Choosing moments to bound the energy of a seven-site cluster with 13 bonds in the attractive Hubbard model

The seven sites have one orbital each, and the 13 bonds are 1–2–3–4–5, 6–7, 1–3, 1–4, 1–5, 1–6, 1–7, 2–4, 2–7 and 3–6. The Hamiltonian is H = −t Σ hᵢⱼ + U Σ nᵢ↑nᵢ↓, where hᵢⱼ = Σσ (c†ᵢσ cⱼσ + h.c.) hops along a bond. Here t = −1 and U = −2, so energies are in units of |t|.

E₀ is the lowest energy of this finite lattice model with seven electrons. Which of nine families of constraints raise a lower bound on it most cheaply?

Bounds are rounded outwards (lower ones down, upper ones up). Unless stated otherwise, gaps and percentages come from the printed numbers.

The one-electron levels are −2, −1.714, −1.469, 0, 0.199, 1 and 3.983, so seven free electrons leave an open shell, with one in the orbital at 0, at a total of −10.37. With the interaction, the best determinant found gives E₀ ≤ −13.9849, and a Lanczos vector of spin 1/2 over 1225 determinants gives E₀ ≤ −14.2632. Their difference, 0.2783, serves as the correlation energy.

A ground state chosen with total Sᶻ = ½ makes the matrix ⟨A†B⟩ positive semidefinite for A, B in any list of operators, and has ⟨A†(Σnᵢ − 7)⟩ = ⟨A†(Sᶻ − ½)⟩ = 0, so the least ⟨H⟩ under these conditions is a lower bound. The first list has 1, cᵢσ, nᵢ, nᵢ↑nᵢ↓, cᵢ↑cᵢ↓, the spins Sᵢ and their adjoints. Averaging over the symmetry (2↔3, 6↔7) leaves 178 unknown moments, and the bound is −16.3653, which up to rounding is the free value plus U for three pairs. No state has the optimal moments found. They make site 1 empty, single and double with probabilities p₀ = 0.336, p₁ = 0.000 and p₂ = 0.664, for which Cauchy–Schwarz limits √(⟨h₁₂⟩² + ⟨h₁₃⟩² + ⟨h₁₄⟩² + ⟨h₁₅⟩² + ⟨h₁₆⟩² + ⟨h₁₇⟩²) to √(8p₁)(√p₀ + √p₂) = 0.00, yet they have √(0.369² + 0.369² + 0.666² + 1.121² + 0.894² + 0.894²) = 1.89.

At site 6 the equations of motion are
  [c₆↑, H] = c₁↑ + c₃↑ + c₇↑ − 2n₆↓c₆↑,
  [n₆↓c₆↑, H] = −2n₆↓c₆↑ + (n₆↓c₁↑ − S⁻₆c₁↓ + c†₁↓c₆↑c₆↓) + (n₆↓c₃↑ − S⁻₆c₃↓ + c†₃↓c₆↑c₆↓) + (n₆↓c₇↑ − S⁻₆c₇↓ + c†₇↓c₆↑c₆↓).
They suggest some of these nine candidates, each taken together with adjoints, spin-rotated images and i ↔ j:
- Hubbard operators: nᵢ↓cᵢ↑ on the 7 sites
- bond hops: c†ᵢσ cⱼσ′ on the 13 bonds
- spin-dressed electrons: Sᶻᵢcⱼ↑ + S⁻ᵢcⱼ↓ on the 13 bonds
- charge-dressed electrons: nᵢcⱼ↑ on the 13 bonds
- pair-dressed holes: c†ⱼ↓cᵢ↑cᵢ↓ on the 13 bonds
- electron triples: cᵢ↑cᵢ↓cⱼ↑ on the 13 bonds
- distant pair dressings: c†ₖ↓cᵢ↑cᵢ↓ on the 8 pairs i, k two bonds apart
- three-site density matrices: ρ ⪰ 0 on the 24 connected triples
- stationarity conditions: ⟨[H, A†B]⟩ = 0, true of any eigenstate, for A and B of the form cᵢ↑ or nᵢ↓cᵢ↑

Each round tries every candidate left. The table gives the share of the remaining gap that it closes, and in brackets the moments that it adds. Of those that close at least 2% and a third of the round's largest share, the best per added moment is kept. A row ends when its family is kept, and too large means over 3500 moments. We stop after six rounds. Figures for sets whose bounds aren't printed use unrounded values.

candidate | round 1 | round 2 | round 3 | round 4 | round 5 | round 6
Hubbard operators | 80% (74)
bond hops | 75% (609) | 16% (577) | 26% (553) | 24% (445) | 16% (370)
spin-dressed electrons | 40% (514) | 23% (573) | 26% (858) | 29% (1109) | 36% (1327) | too large
charge-dressed electrons | 15% (447) | 30% (479) | 41% (738)
pair-dressed holes | 0% (417) | 30% (521) | 28% (837) | 56% (814)
electron triples | 0% (473) | 0% (437) | 0.2% (355) | 0% (255) | 1% (0) | 1% (0)
distant pair dressings | 0% (189) | 25% (253)
three-site density matrices | 62% (2177) | 39% (2103) | 40% (2039) | 30% (1688) | too large | too large
stationarity conditions | 0% (92) | 2% (69) | 4% (69) | 0.4% (69) | 1% (69) | 2% (34)

round | added | moments | largest block | seconds for the kept set | E₀ ≥ | gap/correlation energy
1 | Hubbard operators | 252 | 14 | 0.08 | −14.6820 | 150%
2 | distant pair dressings | 505 | 18 | 0.3 | −14.5772 | 113%
3 | charge-dressed electrons | 1243 | 33 | 1.2 | −14.4471 | 66%
4 | pair-dressed holes | 2057 | 49 | 4.5 | −14.3446 | 29%
5 | bond hops | 2427 | 49 | 7.4 | −14.3316 | 25%
6 | stationarity conditions | 2461 | 49 | 8.7 | −14.3300 | 24%

The pair-dressed holes work together with the Hubbard operators: they raise the bound by under 0.001 in round 1, but by 0.125 in round 2. Once the Hubbard operators are in, the gain from bond hops falls from 1.570 to 0.067. Leaving one family out of the final set multiplies its gap by 3.3 (Hubbard operators), 1.73 (distant pair dressings), 1.95 (charge-dressed electrons), 2.00 (pair-dressed holes), 1.21 (bond hops) and 1.02 (stationarity conditions).

Here are some uncertified moments of the optima found, beside the symmetry-averaged trial state's.

moment | round 1 | round 2 | round 6 | trial state
⟨n₁⟩ | 1.385 | 1.379 | 1.422 | 1.437
⟨n₂⟩ | 1.042 | 1.044 | 1.039 | 1.046
⟨n₄⟩ | 1.148 | 1.157 | 1.205 | 1.213
⟨n₅⟩ | 0.637 | 0.642 | 0.513 | 0.450
⟨n₆⟩ | 0.873 | 0.867 | 0.891 | 0.905
⟨n₁↑n₁↓⟩ | 0.532 | 0.531 | 0.533 | 0.539
⟨n₂↑n₂↓⟩ | 0.375 | 0.363 | 0.323 | 0.310
⟨n₄↑n₄↓⟩ | 0.400 | 0.395 | 0.412 | 0.409
⟨n₅↑n₅↓⟩ | 0.181 | 0.185 | 0.116 | 0.086
⟨n₆↑n₆↓⟩ | 0.282 | 0.268 | 0.247 | 0.238
⟨h₁₂⟩ | −0.494 | −0.462 | −0.490 | −0.485
⟨h₁₄⟩ | −0.630 | −0.630 | −0.629 | −0.620
⟨h₁₅⟩ | −0.923 | −0.943 | −0.932 | −0.950
⟨h₁₆⟩ | −0.776 | −0.798 | −0.802 | −0.813
⟨h₂₃⟩ | −0.725 | −0.752 | −0.822 | −0.900

The mean occupations per one-electron orbital, each rounded on its own, are:

level | round 1 | round 2 | round 6 | trial state
−2.000 | 1.941 | 1.936 | 1.954 | 1.965
−1.714 | 1.924 | 1.917 | 1.935 | 1.942
−1.469 | 1.903 | 1.926 | 1.948 | 1.961
0.000 | 0.790 | 0.807 | 0.901 | 0.993
0.199 | 0.391 | 0.358 | 0.188 | 0.075
1.000 | 0.044 | 0.048 | 0.056 | 0.044
3.983 | 0.006 | 0.009 | 0.017 | 0.019

With the multipliers checked in interval arithmetic, the families kept give −14.3300 ≤ E₀ ≤ −14.2632. For other values of U, here is the bracket with the first list and Hubbard operators, and the share of it that one more family closes. Families that would need 1800 moments or more in the original model are left out.

U | −8 | 1 | 2 | 4 | 8 | 16
E₀ ≤ | −29.238 | −8.710 | −7.261 | −4.992 | −2.809 | −1.512
E₀ ≥ | −30.712 | −8.858 | −7.748 | −6.185 | −4.372 | −2.673
bond hops | 4% | 24% | 14% | 11% | 15% | 18%
spin-dressed electrons | 8% | 60% | 59% | 59% | 68% | 80%
charge-dressed electrons | 24% | 32% | 19% | 12% | 12% | 11%
pair-dressed holes | 20% | 22% | 11% | 6% | 4% | 4%
electron triples | 0% | 0% | 0% | 0% | 0.3% | 3%
distant pair dressings | 14% | 17% | 8% | 2% | 1% | 0.1%
stationarity conditions | 2% | 1% | 0.2% | 0.1% | 0.1% | 0.1%